The saturation field of the spin-1 XXZ J₁–J₂ chain with single-ion anisotropy

Each site n ∈ ℤ has a spin Sₙ of length 1 (ħ = 1), and

H = H₀ − h Sᶻ_total, with H₀ = Σₙ [SˣₙSˣₙ₊₁ + SʸₙSʸₙ₊₁ + 2 [SᶻₙSᶻₙ₊₁ + SˣₙSˣₙ₊₂ + SʸₙSʸₙ₊₂ + (Sᶻₙ)²] + 4 SᶻₙSᶻₙ₊₂].

Bracket h_sat, the least h at which the polarized state is a ground state.

Upper bounds are rounded up, after adding a tiny safety margin.

The polarized state has ⟨H₀⟩ = 2 × 2 × 1 + 4 × 1 = 8 per site. A magnon (one spin lowered by a step) of momentum k costs h + T(k), with T(k) = −14 + 2 cos k + 4 cos 2k.

With u = cos k, h + T = h + 8u² + 2u − 18. This is h − 8 at k = 0 and h − 12 at k = π. Over all k, the largest root in h occurs at cos k = −1/8. Below it a magnon lowers the energy, so h_sat ≥ h₁ = 18.125, where h + T = 8(u + 0.125)².

For each spin let ν = s − Sᶻ and β = S⁺/√(2s). Then, summing the quadratic form over sites, H = const + β†(h + T)β + V, with

V = Σₙ [2 νₙνₙ₊₁ + 4 νₙνₙ₊₂ + (h − 10) νₙ(νₙ − 1)/2].

At h = 18.125, with |A|² = A†A, β†(h + T)β = Σₙ [(1/16) |4S⁺ₙ + S⁺ₙ₊₁ + 4S⁺ₙ₊₂|²]. Every part is nonnegative at h₁, so h_sat = h₁ exactly.

For comparison, H is the sum of the translates of

K = (1/2) (Sˣ₁Sˣ₂ + Sʸ₁Sʸ₂ + Sˣ₂Sˣ₃ + Sʸ₂Sʸ₃) + Sᶻ₁Sᶻ₂ + Sᶻ₂Sᶻ₃ + 2 (Sˣ₁Sˣ₃ + Sʸ₁Sʸ₃) + 4 Sᶻ₁Sᶻ₃ + (2/3) [(Sᶻ₁)² + (Sᶻ₂)² + (Sᶻ₃)²] − h[(1/3) (Sᶻ₁ + Sᶻ₂ + Sᶻ₃)],

whose polarized state lies below all its states with 1, 2, 3 and 4 magnons beyond h ≈ 23.00000, 17.691, 12.461 and 8.845 respectively (no larger number needs more than the highest of these), so h_sat ≤ 23.00001. Adding to K the best terms that cancel between translates gives 18.12501.

With coupling g on (Sᶻₙ)², the cluster S₁…S₅ confirms each h₁ as h_sat to 0.00001:

g | h₁ | reached at
−2 | 14.125 | cos k = −1/8
0.5 | 16.625 | cos k = −1/8
1 | 17.125 | cos k = −1/8
3 | 19.125 | cos k = −1/8
4 | 20.125 | cos k = −1/8
6 | 22.125 | cos k = −1/8